Lower bounds from spin-reflection positivity for an acyclic C₁₁H₁₃ radical in the Pariser–Parr–Pople model

The molecule is C₁₁H₁₃, with the SMILES [CH2]C(=C)C(=C)C=C(C=C)C=C. Its 11 carbons, numbered in that order, have one π orbital each, and the 10 bonds are 1–2–3, 4–5, 6–7–8–9, 10–11, 2–4, 4–6 and 7–10. The Hamiltonian is H = −t Σ hᵢⱼ + U Σ nᵢ↑nᵢ↓ + Σ Vᵢⱼ(nᵢ − 1)(nⱼ − 1), where hᵢⱼ = Σσ (c†ᵢσ cⱼσ + h.c.) hops along a bond. Here t = 2.4 eV and U = 11.26 eV. The geometry is idealized as flat, with bonds of 1.4 Å and 120° angles; 1–2–4–5, 2–4–6–7, 4–6–7–8, 10–7–8–9 and 6–7–10–11 are trans. The last sum has each pair of atoms once. At r Å apart, Vᵢⱼ is Ohno's form U/√(1 + (Ur/14.4)²) rounded to 0.01 eV, which at the shortest distances gives 7.59 eV at 1.40 Å, 5.25 eV at 2.425 Å and 4.68 eV at 2.80 Å.

E(M) is the lowest energy of this finite lattice model with 11 π electrons and Sᶻ = M, that is, with total spin at least M. We certify these energies and the spin gap.

Bounds are rounded outwards (lower ones down, upper ones up), unless marked ≈. Differences and percentages come from the printed numbers, and errors marked < are rounded up.

Atoms 1, 3, 4, 7, 9 and 11 form one sublattice, against five in the other, and we start from half the difference, M = 1/2. Exchange particles and holes for the down spins, with a sign on one sublattice. A state becomes a 462×462 matrix W, indexed by the occupations a of six up electrons and b of six down holes. H acts as L(W) = TW + WT + D∘W, where T is the spinless hopping, ∘ multiplies entries, and D(a, b) = ½Σᵢⱼ Vᵢⱼ(aᵢ − bᵢ)(aⱼ − bⱼ) with Vᵢᵢ = 11.26 eV. Moving one electron from atom 1 to 2 costs D = 11.26 − 7.59 = 3.67 eV. The matrix V has no eigenvalue below 1.77 eV, so the cross term −a·Vb is minus a Gram matrix.

Replacing a Hermitian W by |W| can't raise that term and changes no other, so some lowest state has W₀ ⪰ 0 (Lieb). If W ≻ 0 and L(W) ⪰ eW, then E(1/2) tr(W₀W) = tr(W₀L(W)) ≥ e tr(W₀W). This matrix form of Barta's bound needs only 462×462 factorizations for 213,444 amplitudes. The Hückel levels are ±5.178, ±4.300, ±2.400 (twice), ±0.878 and 0 eV. W = 1 has L(W) = 2T, so the lowest six give e ≈ 2×(−15.156) = −30.312 eV. The best determinant found gives −19.87816 eV and a converged Lanczos vector −21.40072 eV. Errors below are measured from the latter, as shares of the correlation energy between the two, 1.52256 eV.

The matrix exp(−βT) is a projected spin-density-wave state, and multiplying its entries by exp(−gD), a Jastrow factor, keeps it positive (β and g are in 1/eV). With tr W² = 1 and δ = 10⁻⁷ added to the diagonal, the largest e and the Rayleigh quotient bracket E(1/2) (a dash is below −100):

β | g = 0 | g = 0.02 | g = 0.05 | g = 0.07 | g = 0.1
0.3 | [−29.4, −19.0] | [−23.7, −18.7] | [−23.2, −18.2] | [−23.5, −17.7] | [−24.0, −16.9]
0.5 | [–, −20.0] | [−66, −20.3] | [−24.3, −20.3] | [−22.31, −20.2] | [−22.9, −19.8]
0.7 | [–, −19.9] | [–, −20.41] | [−38, −20.80] | [−24.6, −20.87] | [−22.9, −20.74]
1.5 | [–, −19.3] | [–, −20.0] | [−65, −20.76] | [−45, −21.03] | [−34, −21.17]
3 | [–, −19.2] | [–, −19.9] | [−91, −20.69] | [−91, −20.99] | [−96, −21.17]
10 | [–, −19.2] | [–, −19.9] | [–, −20.68] | [–, −20.98] | [–, −21.16]

The best lower bound here, at β = 0.5 and g = 0.07, errs by 60%, and the best upper bound, at β = 3 and g = 0.1, by 15%. The latter state's own lower bound is worse than that of W = 1. Lanczos vectors grown from W = 1 needn't be positive, so δ is tuned for their lower bounds.

steps | least eigenvalue of W | δ | E(1/2) ≥ | error | E(1/2) ≤ | error
4 | −0.04 | 0.1 | −25.29 | 255% | −17.419 | 262%
8 | −0.01 | 0.1 | −22.77 | 90% | −20.808 | 39%
12 | −0.01 | 0.1 | −25.20 | 250% | −21.261 | 9.2%
16 | −0.005 | 0.1 | −25.58 | 274% | −21.383 | 1.2%
24 | −10⁻⁴ | 0.001 | −22.72 | 87% | −21.40065 | 0.0046%
32 | −6×10⁻⁶ | 3×10⁻⁵ | −21.52 | 7.8% | −21.40072 | <0.0007%

After 104 Lanczos steps, W's eigenvalues begin 0.901, 0.247, 0.176, 0.160 and 0.153, and 10 of the 462 are below 10⁻⁷. With δ = 10⁻⁹ it proves −21.40073 ≤ E(1/2) ≤ −21.40072 eV, in 3.2 s. Other sectors go the same way.

M | size of W | free electrons | E(M) ≥ | E(M) ≤ | E(M) − E(M − 1)
1/2 | 462 | −30.312 | −21.4008 | −21.4007 | –
3/2 | 330 | −28.556 | −20.0417 | −20.0416 | [1.3590, 1.3592]
5/2 | 165 | −23.756 | −16.7188 | −16.7187 | [3.3228, 3.3230]
7/2 | 55 | −18.956 | −13.3176 | −13.3175 | [3.4011, 3.4013]
9/2 | 11 | −10.356 | −7.0381 | −7.0380 | [6.2794, 6.2796]
11/2 | 1 | 0.000 | 0.0000 | 0.0000 | [7.0380, 7.0381]

So the ground state is a doublet, and the lowest state of higher spin is 1.3590 to 1.3592 eV above it, against 1.756 eV for free electrons.